Ground-state bootstrap of coupled anharmonic modes

On the whole of ℝ³, with ħ = 1, H = ½(p_x² + p_y² + p_z²) + V and
  V = x² + 0.5x⁴ + 2y² + 0.5y⁴ − z² + 0.1z⁴ − 0.25x²yz − 2xy + xy².
Bound the ground energy E₀ on both sides.

Bounds, including derived ones, are rounded outwards (lower ones down, upper ones up). Widths, growth factors and percentages come from the printed numbers.

The partial derivatives of V are
  V_x = 2x³ − 0.5xyz + y² + 2x − 2y
  V_y = −0.25x²z + 2y³ + 2xy − 2x + 4y
  V_z = −0.25x²y + 0.4z³ − 2z
Stationarity, ⟨[H, O]⟩ = 0, gives
  O = xp_x: ⟨p_x²⟩ = 2⟨x⁴⟩ − 0.5⟨x²yz⟩ + ⟨xy²⟩ + 2⟨x²⟩ − 2⟨xy⟩
  O = yp_y: ⟨p_y²⟩ = −0.25⟨x²yz⟩ + 2⟨y⁴⟩ + 2⟨xy²⟩ − 2⟨xy⟩ + 4⟨y²⟩
  O = zp_z: ⟨p_z²⟩ = −0.25⟨x²yz⟩ + 0.4⟨z⁴⟩ − 2⟨z²⟩
  O = p_x: 2⟨x³⟩ − 0.5⟨xyz⟩ + ⟨y²⟩ + 2⟨x⟩ − 2⟨y⟩ = 0
  O = p_y: −0.25⟨x²z⟩ + 2⟨y³⟩ + 2⟨xy⟩ − 2⟨x⟩ + 4⟨y⟩ = 0
So E₀ = ⟨ε⟩, with ε = 1.5x⁴ − 0.75x²yz + 1.5y⁴ + 0.3z⁴ + 2.5xy² + 2x² − 4xy + 4y² − 2z².

Every state has ⟨O†O⟩ ≥ 0, and the ground state also has ⟨O†[H, O]⟩ ≥ 0, as O cannot lower its energy. For O = ∂_x + W, with a polynomial W, these are ⟨P⟩ ≥ 0 and ⟨N⟩ ≥ 0, where
  P = xV_x + W² − W_x, N = ½V_xx − 2WV_x + 0.5|∇W|², and likewise in the other variables.

From below:
  O = ∂_x + 1.5x − 0.5y − 0.2x² + 0.7y²: P₁ = 2.04x⁴ − 0.28x²y² − 0.5x²yz + 0.49y⁴ − 0.6x³ + 0.2x²y + 3.1xy² − 0.7y³ + 4.25x² − 3.5xy + 0.25y² + 0.4x − 1.5
  O = ∂_y − 0.6x + 1.9y − 0.1x² + 0.1y²: P₂ = 0.01x⁴ − 0.02x²y² − 0.25x²yz + 2.01y⁴ + 0.12x³ − 0.38x²y + 1.88xy² + 0.38y³ + 0.36x² − 4.28xy + 7.61y² − 0.2y − 1.9
  O = ∂_z − 0.1 + 0.1z + 0.3x² + 0.2y² − 0.1yz: P₃ = 0.09x⁴ + 0.12x²y² − 0.31x²yz + 0.04y⁴ − 0.04y³z + 0.01y²z² + 0.4z⁴ + 0.06x²z + 0.04y²z − 0.02yz² − 0.06x² − 0.04y² + 0.02yz − 1.99z² + 0.1y − 0.02z − 0.09
  ε − 0.5P₁ − 0.5P₂ − 0.5P₃ = 0.43x⁴ + 0.09x²y² − 0.22x²yz + 0.23y⁴ + 0.02y³z − 0.005y²z² + 0.1z⁴ + 0.24x³ + 0.09x²y − 0.03x²z + 0.01xy² + 0.16y³ − 0.02y²z + 0.01yz² − 0.275x² − 0.11xy + 0.09y² − 0.01yz − 1.005z² − 0.2x + 0.05y + 0.01z + 1.745
This equals −1.2 + vᵀGv, where the positive pivots of G's Gaussian elimination show that it is a sum of squares:
  v = (z², yz, y², x², z, y, x, 1), G = [0.1, 0, −0.031, 0, 0, −0.006, 0, −0.51; 0, 0.057, 0.01, −0.11, 0.011, −0.019, 0, 0; −0.031, 0.01, 0.23, 0.045, 0.009, 0.08, 0.005, −0.03; 0, −0.11, 0.045, 0.43, −0.015, 0.045, 0.12, −0.19; 0, 0.011, 0.009, −0.015, 0.015, −0.005, 0, 0.005; −0.006, −0.019, 0.08, 0.045, −0.005, 0.15, −0.055, 0.025; 0, 0, 0.005, 0.12, 0, −0.055, 0.105, −0.1; −0.51, 0, −0.03, −0.19, 0.005, 0.025, −0.1, 2.945], pivots ≈ 0.10, 0.057, 0.22, 0.20, 0.013, 0.11, 0.013, 0.032
Hence E₀ ≥ −1.2.

From above:
  O = ∂_x + 2.6x: N₄ = −10.4x⁴ + 2.6x²yz − 5.2xy² − 7.4x² + 10.4xy − 0.25yz + 4.38
  O = ∂_y + 2.6y: N₅ = 1.3x²yz − 10.4y⁴ − 10.4xy² + 10.4xy − 17.8y² + x + 5.38
  O = ∂_z + 0.5z: N₆ = 0.25x²yz − 0.4z⁴ + 2.6z² − 0.875
  −ε − 0.192N₄ − 0.202N₅ − 0.754N₆ − 0.035V_x − 0.041V_y − 0.001V_z = 0.4968x⁴ − 0.2003x²yz + 0.6008y⁴ + 0.0016z⁴ − 0.07x³ + 0.00025x²y + 0.01025x²z + 0.5992xy² + 0.0175xyz − 0.082y³ − 0.0004z³ − 0.5792x² − 0.1796xy − 0.4394y² + 0.048yz + 0.0396z² − 0.19x − 0.094y + 0.002z − 1.26797
This is −1.8 plus a sum of squares, whose exact Gram matrix has size 9.
Hence E₀ ≤ 1.8.

Give weight 1 to x, y and z and weight 2 to each momentum. Both conditions, for all O up to a total weight, and stationarity, for products of two such O, form a semidefinite program in the moments. Its least and greatest ⟨H⟩ bound E₀, and its duals are checked exactly. The width between the bounds is relative to the zero-point energy, E₀ − min V ≈ 2.75.

constraints | free moments | lower | upper | width | seconds
⟨V⟩ with position moments only | 34 | −2.5001 | none | — | 0.02
weight 2, without ⟨O†[H, O]⟩ ≥ 0 | 28 | −0.85 | none | — | 0.04
weight 2 (13 operators) | 46 | −0.85 | 1.47 | 0.84 | 0.07
weight 3 (32 operators) | 134 | 0.14 | 1.10 | 0.35 | 1
weight 4 (71 operators) | 263 | 0.2416 | 0.59 | 0.13 | 23

Trial states give E₀ ≤ 0.35 (Hartree product) and E₀ ≤ 0.2487 (24 oscillator states a variable).

With constraints left out at weight 3, each bound's distance from the opposite end of the best interval, [0.2416, 0.2487], grows by the factor in brackets:

restriction | lower | upper
no O above weight 2 mixes variables | 0.03 (×2.0) | 1.13 (×1.0)
no O above weight 2 mixes three variables | 0.14 (×1.0) | 1.11 (×1.0)
⟨O†O⟩ only without momenta | −1.62 (×17) | 1.31 (×1.2)
⟨O†[H, O]⟩ ≥ 0 only to weight 2, stationarity kept | −0.85 (×10) | 1.47 (×1.4)
⟨O†O⟩ only to weight 2 | −0.85 (×10) | 1.43 (×1.4)

The same constraints bound other means. The further columns are uncertified.

mean of | certified at weight 3 | a loose optimum at weight 2, without ⟨O†[H, O]⟩ ≥ 0 | Hartree product state
x | [−0.17, −0.05] | −0.12 | −0.100
y | [−0.13, −0.01] | −0.089 | −0.060
z | [−2.1, 2.1] | −0.0040 | −1.52
x² | [0.287, 0.341] | 0.40 | 0.28
y² | [0.237, 0.276] | 0.31 | 0.23
z² | [1.7, 4.6] | 5.08 | 4.39
xy | [0.061, 0.112] | 0.14 | 0.0060
yz | [−0.04, 0.28] | 0.18 | 0.091
xz | [−0.13, 0.36] | 0.15 | 0.15

The covariance of x and y is in [0.038, 0.112], so they are correlated. A Gaussian with variances 0.26, 0.22 and 0.27, centred at (−0.06, 0, 2), gives E₀ ≤ 0.379, above the best upper bound by 4.7% of the zero-point energy. The harmonic approximation min V + ½Σω, with min V ≈ −2.5 and ω ≈ 0.87, 2, 2.29, gives 0.08, which is provably too low.